21 free fermions in a floor plan of eleven rectangles

· · · A ·
B C D E F
G H I · ·
J K · · ·

The lettered columns are 2, 1, 1, 2 and 1 wide, and the rows, from the top, 2, 2, 1 and 2 high. Spinless fermions fill the lowest 21 levels λₙ of the continuum −∇² in their union, which has hard walls. Bound each level and the total energy. Is Weyl's two-term formula a bound?

Bounds are rounded outwards (lower ones down, upper ones up). Gaps and percentages come from the printed numbers.

With area 28, the Li–Yau bound on the sum is 2π×21²/28 ≥ 98.96. Cutting the region into rectangles, and freeing each side that isn't entirely wall, lowers every level. A rectangle's levels are π² times the sum of (half-waves/length)² along x and y:

piece | size | hard on | levels/π²
A | 2×2 | left, right, top | (1/2)² + (1/4)² = 5/16; (1/2)² + (3/4)² = 13/16; too high: 1 + (1/4)² = 17/16
BCGHJK | 3×5 | left, bottom, top | (1/6)² + (1/5)² = 61/900; (1/6)² + (2/5)² = 169/900; (1/2)² + (1/5)² = 29/100; (1/6)² + (3/5)² = 349/900; (1/2)² + (2/5)² = 41/100; (1/2)² + (3/5)² = 61/100; (1/6)² + (4/5)² = 601/900; (5/6)² + (1/5)² = 661/900; (5/6)² + (2/5)² = 769/900; (1/2)² + (4/5)² = 89/100; (1/6)² + 1 = 37/36; too high: (5/6)² + (3/5)² = 949/900
DI | 1×3 | bottom, top | 0 + (1/3)² = 1/9; 0 + (2/3)² = 4/9; 0 + 1 = 1; too high: 1 + (1/3)² = 10/9
EF | 3×2 | right, bottom | (1/6)² + (1/4)² = 13/144; (1/2)² + (1/4)² = 5/16; (1/6)² + (3/4)² = 85/144; (5/6)² + (1/4)² = 109/144; (1/2)² + (3/4)² = 13/16; too high: (5/6)² + (3/4)² = 181/144

Hard partitions raise every level:

piece | size | levels/π²
A | 2×2 | (1/2)² + (1/2)² = 1/2; (1/2)² + 1 = 5/4; 1 + (1/2)² = 5/4; too high: 1 + 1 = 2
BCGHJK | 3×5 | (1/3)² + (1/5)² = 34/225; (1/3)² + (2/5)² = 61/225; (1/3)² + (3/5)² = 106/225; (2/3)² + (1/5)² = 109/225; (2/3)² + (2/5)² = 136/225; (1/3)² + (4/5)² = 169/225; (2/3)² + (3/5)² = 181/225; 1 + (1/5)² = 26/25; (2/3)² + (4/5)² = 244/225; (1/3)² + 1 = 10/9; 1 + (2/5)² = 29/25; 1 + (3/5)² = 34/25; too high: (2/3)² + 1 = 13/9
DEF | 4×2 | (1/4)² + (1/2)² = 5/16; (1/2)² + (1/2)² = 1/2; (3/4)² + (1/2)² = 13/16; (1/4)² + 1 = 17/16; (1/2)² + 1 = 5/4; 1 + (1/2)² = 5/4; too high: (3/4)² + 1 = 25/16
I | 1×1 | too high: 1 + 1 = 2

Crouzeix–Raviart levels μₙ on triangles of diameter at most h give 1/λₙ ≤ 1/μₙ + (0.1893h)² (Liu). This proves λ₂₄ ≥ 14.2, which lets the Lehmann–Goerisch method turn 23 piecewise polynomial Ritz functions into lower bounds. Level by level, there are four lower bounds and two upper ones:

n | ≥ cut | ≥ enclosing 7×7 box | ≥ Liu | ≥ Lehmann | ≤ Ritz | ≤ partitioned
1 | 0.66 | 0.40 | 1.17 | 1.1803 | 1.1804 | 1.50
2 | 0.89 | 1.00 | 1.97 | 1.9971 | 1.9972 | 2.68
3 | 1.09 | 1.00 | 2.40 | 2.4191 | 2.4192 | 3.09
4 | 1.85 | 1.61 | 3.13 | 3.1632 | 3.1633 | 4.65
5 | 2.86 | 2.01 | 4.12 | 4.1558 | 4.1559 | 4.79
6 | 3.08 | 2.01 | 4.24 | 4.2829 | 4.2830 | 4.94
7 | 3.08 | 2.61 | 4.61 | 4.6594 | 4.6595 | 4.94
8 | 3.82 | 2.61 | 5.39 | 5.4444 | 5.4445 | 5.97
9 | 4.04 | 3.42 | 6.21 | 6.2894 | 6.2895 | 7.42
10 | 4.38 | 3.42 | 6.49 | 6.5571 | 6.5572 | 7.94
11 | 5.82 | 3.62 | 7.31 | 7.4063 | 7.4064 | 8.02
12 | 6.02 | 4.02 | 7.35 | 7.4502 | 7.4504 | 10.27
13 | 6.59 | 4.02 | 8.21 | 8.3272 | 8.3274 | 10.49
14 | 7.24 | 5.03 | 9.22 | 9.3772 | 9.3775 | 10.71
15 | 7.47 | 5.03 | 9.51 | 9.7133 | 9.7136 | 10.97
16 | 8.01 | 5.23 | 10.13 | 10.3249 | 10.3256 | 11.45
17 | 8.01 | 5.23 | 10.58 | 10.7799 | 10.7806 | 12.34
18 | 8.43 | 5.84 | 10.67 | 10.8645 | 10.8654 | 12.34
19 | 8.78 | 5.84 | 11.15 | 11.3683 | 11.3692 | 12.34
20 | 9.86 | 6.44 | 11.55 | 11.7644 | 11.7655 | 12.34
21 | 10.14 | 6.84 | 11.82 | 12.0556 | 12.0575 | 13.43

Below, bracketing sums the cut and partitioned columns, and the finer Liu row and the last row sum theirs. The other rows are separate runs. Rows with a polynomial degree use Lehmann–Goerisch and Ritz, on meshes that are plain or graded towards the re-entrant corners. Liu's totals are compared with the last upper bound.

method | size | total ≥ | total ≤ | gap/upper | time
bracketing | 4 and 4 pieces | 112 | 173 | 35% | –
Liu, h = 0.71 | 392 edges | 121.6 | – | 19% | 70 ms
Liu, h = 0.18 | 6608 edges | 147.2 | – | 1.6% | 1.1 s
degree 2 | 113 functions | no bound, as Ritz value 23 is 15.32 | 160.1 | – | 10 ms
degree 3 | 274 functions | 145.5 | 150.8 | 3.5% | 40 ms
degree 3, graded | 682 functions | 147.3 | 150.4 | 2.1% | 80 ms
degree 5, graded | 3126 functions | 149.5805 | 149.5888 | 0.0055% | 0.3 s

With perimeter 28, Weyl's (28λ − 28√λ)/(4π) = n − 1/2 gives 1.41, 2.13, 2.79, 3.42, 4.03, 4.62, 5.20, 5.77, 6.33, 6.89, 7.44, 7.99, 8.53, 9.07, 9.61, 10.1, 10.7, 11.2, 11.7, 12.3, 12.8. It is over 0.6% too high for n = 1, 2, 3, 4, 6, 7, 8, 9, 10, 12, 13, 18, 19, 20 and 21 and over 0.6% too low for n = 5, 14, 15, 16 and 17, so it bounds the levels from neither side. Its total is 154.